Which of P, Q, G, T1 and T2 are needed: 9 electrons in 8 orbitals of the cyanomethyl radical

The cyanomethyl radical (C₂H₂N, SMILES [CH2]C#N, with its heavy atoms numbered from the left). It lies in the yz plane. Bond lengths in Å: C2–N 1.16. We keep 9 electrons in 8 atom-centred combinations of ROHF/6-31G* orbitals of the doublet, and freeze the other 12. They are 1 = sp(C2→N), 2 = sp(N→C2), 3 = sp(N), 4 = px(C2), 5 = px(N), 6 = py(C2), 7 = py(N), 8 = px(C1).

H = Σ h_pq E_pq + ½ Σ (pq|rs)(E_pq E_rs − δ_qr E_ps), where E_pq = a_p†a_q + b_p†b_q, and a and b annihilate up and down electrons. Our bounds are for this finite model, defined by these rounded integrals, with h_pq = h_qp, (pq|rs) = (qp|rs) = (rs|pq) and all others zero. Repulsion integrals under 4 were replaced by their mean field. All energies are in millihartree.
h11 = −4202, h22 = −5132, h33 = −4416, h44 = −3704, h55 = −4482, h66 = −3680, h77 = −4478, h88 = −2291, h12 = −840, h13 = 50, h23 = −135, h45 = −144, h48 = −72, h58 = −18, h67 = −148
(11|11) = 829, (11|22) = 634, (11|33) = 406, (11|44) = 648, (11|55) = 478, (11|66) = 646, (11|77) = 477, (11|88) = 289, (22|22) = 1055, (22|33) = 632, (22|44) = 466, (22|55) = 763, (22|66) = 466, (22|77) = 764, (22|88) = 226, (33|33) = 765, (33|44) = 323, (33|55) = 654, (33|66) = 323, (33|77) = 655, (33|88) = 180, (44|44) = 650, (44|55) = 385, (44|66) = 577, (44|77) = 374, (44|88) = 329, (55|55) = 736, (55|66) = 374, (55|77) = 662, (55|88) = 202, (66|66) = 640, (66|77) = 385, (66|88) = 322, (77|77) = 739, (77|88) = 205, (88|88) = 588
(12|12) = 18, (13|13) = 31, (14|14) = 94, (15|15) = 7, (16|16) = 95, (17|17) = 6, (23|23) = 20, (25|25) = 100, (27|27) = 100, (34|34) = 4, (35|35) = 91, (36|36) = 5, (37|37) = 92, (45|45) = 8, (46|46) = 34, (48|48) = 5, (57|57) = 38, (67|67) = 8
(11|12) = 33, (11|13) = −92, (11|48) = −20, (22|12) = 14, (22|13) = −21, (22|23) = 5, (22|48) = −17, (22|58) = 11, (33|12) = −21, (33|13) = 58, (33|23) = −18, (33|45) = −19, (33|48) = −10, (33|58) = 12, (33|67) = −22, (44|12) = 10, (44|13) = −68, (44|23) = 9, (44|45) = −8, (44|48) = −7, (44|67) = −7, (55|12) = −5, (55|13) = 16, (55|23) = 19, (55|45) = −9, (55|48) = −12, (55|58) = 12, (55|67) = −11, (66|12) = 11, (66|13) = −67, (66|23) = 9, (66|45) = −7, (66|48) = −7, (66|67) = −7, (77|12) = −5, (77|13) = 16, (77|23) = 19, (77|45) = −9, (77|48) = −11, (77|58) = 10, (77|67) = −12, (88|13) = −23, (88|23) = 5, (88|45) = −9, (88|58) = 8, (88|67) = −10
(12|13) = −11, (12|45) = 8, (12|67) = 7, (13|23) = −7, (13|45) = −4, (13|67) = −4, (14|15) = 14, (14|18) = −12, (14|24) = 6, (14|25) = 31, (14|34) = −17, (14|35) = 14, (15|24) = 4, (15|25) = 9, (15|35) = 11, (16|17) = 13, (16|26) = 6, (16|27) = 31, (16|36) = −17, (16|37) = 15, (17|26) = 4, (17|27) = 8, (17|37) = 11, (18|25) = −5, (24|25) = 8, (25|34) = −9, (25|35) = 56, (26|27) = 8, (27|36) = −9, (27|37) = 57, (34|35) = −12, (36|37) = −12, (45|67) = 5, (46|57) = 5

We want the energy E of the lowest doublet to within 4. In which order should the standard conditions be added, and which make others redundant? The variational 2-RDM (two-electron reduced density matrix) lower bound, or bootstrap, is a semidefinite program. Its unknowns are the one- and two-body moments (expectation values), and it minimizes ⟨H⟩ under conditions that the true state meets. The moments that it finds, the minimizer, need not be those of any state. They can be taken real, and averaged over spin rotations and the changes of orbitals' signs that leave H unchanged. For an open shell, averaging over rotations makes the program smaller but the bound weaker. They obey the sum rules ⟨N⟩ = 9, ⟨E_pq N⟩ = 9⟨E_pq⟩ and ⟨S²⟩ = ¾. The usual conditions are ⟨O†O⟩ ≥ 0 for every O that removes two electrons (the P condition), adds two (Q) or moves one (G), and each splits into a singlet and a triplet block by the spin of O. We start with P alone. We leave aside doublet T2, which is by far the largest block. At each step we try several further conditions, and keep the cheapest that meets the target, or else the cheapest that gains at least nine tenths as much as the best.

For orbital 1, say, α1 = a1†a1, β1 = b1†b1, α1′ = 1 − α1, n1 = E11, m1 = 2 − n1, q1 = n1 − 1, S1 is its spin, and z1 and s1 project on zero and single occupation. A configuration lists the number of electrons in each orbital. The upper bound comes from a trial state, here the lowest doublet eigenvector, at −22791.496. Its main configurations, with their weights rounded down, are 11211111 19.0%, 02211111 9.7%, 11211021 7.0%, 20211111 6.1%, 11202111 5.6%, 11211201 3.9%. Numbers are computed in floating point unless they are called proved. Proved bounds are rounded outwards. Unproved energies and gains can be off by 1 in their last digit, as we round them so that they add up. Working uses the printed numbers, an expectation value given without working uses the unrounded moments, and a 0 may be a small number rounded.

Step 1. P alone gives −28311.217, which leaves a gap of 5519.721. We show a few of the moments, rounded, in units of 10⁻³. We mostly pick ones that differ a lot from the trial state's, or that a test below depends on.
moment | meaning | trial state | minimizer
m3 | holes in sp(N) | 7 | −2014
q1 | excess electrons in sp(C2→N) | −83 | 2164
z3 | sp(N) empty | 3 | −2976
q1m3 | excess electrons in sp(C2→N) times holes in sp(N) | 0 | −14624
q2m3 | excess electrons in sp(N→C2) times holes in sp(N) | 2 | −4421
E13 | an electron from sp(N) to sp(C2→N) | −2 | 451
E21 | an electron from sp(C2→N) to sp(N→C2) | 982 | 2031
Against the trial state, the minimizer changes the terms of H that move no electrons by −2612.89. Among the others, it saves most on moving an electron from sp(C2→N) to sp(N→C2) (−2149.82).

To find the numbered tests, we scan thousands of simple inequalities at the minimizer, and pick a few that it breaks, favouring short ones with a large estimated gain.

(1) This tests the spins and occupations of sp(C2→N) and sp(N) with the G operators u = a3†a1 and v = b3†b1.
⟨u†u⟩ = ⟨α1α3′⟩ = −4050, which is already impossible
⟨v†v⟩ = ⟨β1β3′⟩ = −4050, which is already impossible
⟨u†v⟩ = ⟨a1†b3†b1a3⟩ = 219
For O = u − v, ⟨O†O⟩ = −4050 + (−4050) − 2(219) = −8538, which is impossible. The trial state gives 3.1.

(2) An odd number of electrons in sp(N) and px(C2) leaves a net spin. With Y = 2 q1 + m3 + q4 − 2 and T = S3 − S4, Y + 2Tz is odd, so its square is at least 1, and averaging over rotations gives 3Y² + 4T² ≥ 3.
⟨Y²⟩ = ⟨9 − 8 q1 − 3 m3 − 4 q4 − 4 s1 + 2 z3 − s4 + 4 q1m3 + 4 q1q4 + 2 m3q4⟩ = 9000 − 8(2164) − 3(−2014) − 4(−909) − 4(1848) + 2(−2976) − 80 + 4(−14624) + 4(−2255) + 2(2195) = −75184
⟨T²⟩ = ⟨¾ s3 + ¾ s4 − 2 S3·S4⟩ = ¾(3938) + ¾(80) − 2(0) = 3013.5
⟨3Y² + 4T² − 3⟩ = 3(−75184) + 4(3013.5) − 3000 = −216498, which is impossible. The trial state gives 19299.

Erdahl's T1 condition is ⟨O†O + OO†⟩ ≥ 0 for any sum O of products of three annihilators. The three-body terms cancel. T2 is like T1, but for products of a creator followed by two annihilators. Doublet or quartet limits O to that spin.
A condition's cost is its number of Lagrange multipliers: one for an equation or inequality, and r(r + 1)/2 for each spin block with r rows, which makes 6304 for P, Q and G. Its least eigenvalue is that of its matrix at the current minimizer, in the moments' units, with a row for each distinct product of operators. Its gain is the rise in the bound when we add it and solve again.
condition | cost | least eigenvalue | gain
singlet Q | 666 | −3245 | 3272.248
triplet Q | 406 | −1549 | 2838.649
singlet G | 2080 | −14178 | 5227.829
triplet G | 2080 | −7738 | 4074.370
doublet T1 | 14196 | −3344 | 4091.202
quartet T1 | 1596 | −1647 | 1955.657
quartet T2 | 25200 | −7742 | 4669.066
We keep singlet G, and the gap falls to 291.892.

Step 2.
moment | meaning | trial state | minimizer
q2 | excess electrons in sp(N→C2) | 85 | 516
s2 | sp(N→C2) singly occupied | 535 | 140
S1·S2 | spin correlation of sp(C2→N) and sp(N→C2) | −398 | −1108
S2·S3 | spin correlation of sp(N→C2) and sp(N) | 0 | −374
E21 | an electron from sp(C2→N) to sp(N→C2) | 982 | 1381

(3) This tests the spins and occupations of sp(C2→N), sp(N→C2) and sp(N) with the T2 operators u = b3†a1b2 and v = b3†b1a2, writing (u,v) for ⟨u†v + vu†⟩.
(u,u) = ⟨α1β2β3′ + α1′β2′β3⟩ = ⟨1 − α1 − β2 − β3′ + α1β2 + α1β3′ + β2β3′⟩ = 1000 − 652 − 758 − 224 + 739 + 78 + 307 = 490
(v,v) = ⟨β1α2β3′ + β1′α2′β3⟩ = ⟨1 − β1 − α2 − β3′ + β1α2 + β1β3′ + α2β3′⟩ = 1000 − 652 − 758 − 224 + 739 + 229 + 58 = 392
(u,v) = ⟨−a1†b2†b1a2⟩ = −738
For O = u + v, (O,O) = 490 + 392 + 2(−738) = −594, which is impossible. The trial state gives 3.1.

(4) X = α1 + α2 − β2 takes integer values, so X(X − 1) ≥ 0.
⟨½X(X − 1)⟩ = ⟨β2 + α1α2 − α1β2 − α2β2⟩ = 758 + 0 − 739 − 688 = −669, which is impossible. The trial state gives 2.1.

condition | cost | least eigenvalue | gain
singlet Q | 666 | −474 | 220.848
triplet Q | 406 | −524 | 211.490
triplet G | 2080 | −1705 | 251.931
doublet T1 | 14196 | −498 | 266.463
quartet T1 | 1596 | −495 | 224.059
quartet T2 | 25200 | −1957 | 269.402
We keep triplet G, and the gap falls to 39.961.

Step 3.
moment | meaning | trial state | minimizer
q8 | excess electrons in px(C1) | −34 | 14
S4·S8 | spin correlation of px(C2) and px(C1) | −148 | −255
E84 | an electron from px(C2) to px(C1) | 433 | 514
E53² | a pair from sp(N) to px(N) | −28 | −137
E73² | a pair from sp(N) to py(N) | −28 | −108

(5) This tests the amplitude for moving a pair from sp(N) to px(N) with the Q operators u = a3†b3†, v = a5†b5† and w = a7†b7†.
⟨u†u⟩ = ⟨α3′β3′⟩ = −9, which is already impossible
⟨v†v⟩ = ⟨α5′β5′⟩ = ⟨1 − α5 − β5 + α5β5⟩ = 1000 − 531 − 531 + 189 = 127
⟨w†w⟩ = ⟨α7′β7′⟩ = ⟨1 − α7 − β7 + α7β7⟩ = 1000 − 541 − 541 + 227 = 145
⟨u†v⟩ = ⟨a5†b5†b3a3⟩ = −68
⟨u†w⟩ = ⟨a7†b7†b3a3⟩ = −54
⟨v†w⟩ = ⟨a7†b7†b5a5⟩ = −25
For O = 3u + v + w, ⟨O†O⟩ = 9(−9) + 127 + 145 + 6(−68) + 6(−54) + 2(−25) = −591, which is impossible. The trial state gives 149.

T2′ extends T2 by letting each of its two squares add its own single annihilators, on any of the same orbitals, to O.
(6) This tests the amplitude for moving a pair from sp(N) to px(N) with the T2′ operators u = β3′a3, v = b3†a5b5 and w = b3†a7b7.
(u,u) = ⟨α3β3′ + α3′β3′⟩ = ⟨β3′⟩ = 25
(v,v) = ⟨β3′α5β5 + β3α5′β5′⟩ = ⟨1 − β3′ − α5 − β5 + β3′α5 + β3′β5 + α5β5⟩ = 1000 − 25 − 531 − 531 + 18 + 16 + 189 = 136
(w,w) = ⟨β3′α7β7 + β3α7′β7′⟩ = ⟨1 − β3′ − α7 − β7 + β3′α7 + β3′β7 + α7β7⟩ = 1000 − 25 − 541 − 541 + 18 + 13 + 227 = 151
(u,v) = ⟨a5†b5†b3a3⟩ = −68
(u,w) = ⟨a7†b7†b3a3⟩ = −54
(v,w) = ⟨a7†b7†b5a5⟩ = −25
For O = 3u + v + w, (O,O) = 9(25) + 136 + 151 + 6(−68) + 6(−54) + 2(−25) = −270, which is impossible. The trial state gives 160.

condition | cost | least eigenvalue | gain
singlet Q | 666 | −121 | 20.081
triplet Q | 406 | −5.2 | 1.252
doublet T1 | 14196 | −116 | 27.205
quartet T1 | 1596 | −19 | 5.718
quartet T2 | 25200 | −31 | 20.313
The last addition has cut the gain of triplet Q from 211.490 to 1.252. We keep doublet T1, and the gap falls to 12.756.

Step 4.
moment | meaning | trial state | minimizer
S4·S8 | spin correlation of px(C2) and px(C1) | −148 | −182
S5·S8 | spin correlation of px(N) and px(C1) | 106 | 117
E84 | an electron from px(C2) to px(C1) | 433 | 455
E53² | a pair from sp(N) to px(N) | −28 | −46
E73² | a pair from sp(N) to py(N) | −28 | −44
Against the trial state, the minimizer changes the terms of H that move no electrons by −15.19. Among the others, it saves most on moving an electron from px(C2) to px(C1) (−6.91).

(7) This tests the amplitude for moving a pair from sp(N) to px(N) with the Q operators u = a3†b3†, v = a5†b5† and w = a7†b7†.
⟨u†u⟩ = ⟨α3′β3′⟩ = 1
⟨v†v⟩ = ⟨α5′β5′⟩ = ⟨1 − α5 − β5 + α5β5⟩ = 1000 − 524 − 524 + 199 = 151
⟨w†w⟩ = ⟨α7′β7′⟩ = ⟨1 − α7 − β7 + α7β7⟩ = 1000 − 542 − 542 + 238 = 154
⟨u†v⟩ = ⟨a5†b5†b3a3⟩ = −23
⟨u†w⟩ = ⟨a7†b7†b3a3⟩ = −22
⟨v†w⟩ = ⟨a7†b7†b5a5⟩ = −4
For O = 7u + v + w, ⟨O†O⟩ = 49(1) + 151 + 154 + 14(−23) + 14(−22) + 2(−4) = −284, which is impossible. The trial state gives 39.

(8) This tests a diagonal element of T1 on px(C2), px(N) and px(C1), with u = a4a5a8.
(u,u) = ⟨α4α5α8 + α4′α5′α8′⟩ = ⟨1 − α4 − α5 − α8 + α4α5 + α4α8 + α5α8⟩ = 1000 − 493 − 524 − 486 + 61 + 156 + 284 = −2, which is impossible. The trial state gives 2.

condition | cost | least eigenvalue | gain
singlet Q | 666 | −8.3 | 3.748
triplet Q | 406 | −0.29 | 0.008
quartet T1 | 1596 | −2.3 | 0.369
quartet T2 | 25200 | −6.2 | 2.629
We keep singlet Q, and the gap falls to 9.008.

Step 5. The unit is now 10⁻⁴.
moment | meaning | trial state | minimizer
S1·S2 | spin correlation of sp(C2→N) and sp(N→C2) | −3984 | −4035
S2·S4 | spin correlation of sp(N→C2) and px(C2) | −169 | −234
S3·S8 | spin correlation of sp(N) and px(C1) | 0 | 22
S4·S8 | spin correlation of px(C2) and px(C1) | −1480 | −1758
E84 | an electron from px(C2) to px(C1) | 4335 | 4511

(9) W = S2·S3 − 3 S3·S8 vanishes unless sp(N) has an unpaired electron. If only orbital 2 has one too, W ≥ −¾, and if only 8 has, W ≥ −¾. If both have, W is −½ in the quartet and ½ ± ½√13 in the doublets. So, rounding down, W ≥ −(11/8) s3.
⟨(11/8) s3 + S2·S3 − 3 S3·S8⟩ = (11/8)(37) + (−9) − 3(22) ≈ −24.1, which is impossible. The trial state gives 18.4.

(10) This tests the spins and occupations of sp(C2→N), sp(N→C2) and py(C2) with the T2 operators u = b2†a1a2, v = b4†a1a4 and w = b6†a1a6.
(u,u) = ⟨α1α2β2′ + α1′α2′β2⟩ = ⟨β2 + α1α2 − α1β2 − α2β2⟩ = 11
(v,v) = ⟨α1α4β4′ + α1′α4′β4⟩ = ⟨β4 + α1α4 − α1β4 − α4β4⟩ = 3158
(w,w) = ⟨α1α6β6′ + α1′α6′β6⟩ = ⟨β6 + α1α6 − α1β6 − α6β6⟩ = 3205
(u,v) = ⟨−a2†b4†b2a4⟩ = −156
(u,w) = ⟨−a2†b6†b2a6⟩ = −165
(v,w) = ⟨−a4†b6†b4a6⟩ = 183
For O = 20u + v + w, (O,O) = 400(11) + 3158 + 3205 + 40(−156) + 40(−165) + 2(183) = −1711, which is impossible. The trial state gives 5292.

condition | cost | least eigenvalue | gain
triplet Q | 406 | −5.6 | 0.027
quartet T1 | 1596 | −13 | 0.258
quartet T2 | 25200 | −39 | 1.832
We keep quartet T2, and the gap falls to 7.176.

We stop here, at our limit of five steps.

The bound falls short of the target.

We are left with singlet P, triplet P, singlet G, triplet G, doublet T1, singlet Q and quartet T2, which cost 45294 and leave 7.176. For comparison, P, Q and G leave 19.506, and all nine blocks leave 7.174. Adding all of T2′ to those, at a cost of 164856, would leave 1.016.

For the member of the multiplet with Sz = S, which S₊ annihilates, instead of the average over rotations, P, Q and G alone would cost 18200 and leave an energy gap of 10.356.

For the conditions that we kept, the Lagrange multipliers write H as a constant plus terms with nonnegative expectation values (a sum-of-squares certificate, too long to print). Rounding them and the trial state, checking in exact arithmetic and rounding the result outwards proves −22798.672 ≤ E ≤ −22791.496.
Evaluating the certificate in the trial state shows where the remaining gap is, rounded so as to add up: 0.155 in singlet P, 2.490 in singlet G, 0.360 in triplet G, 2.071 in doublet T1, 0.365 in singlet Q and 1.735 in quartet T2. The other condition has under 0.001.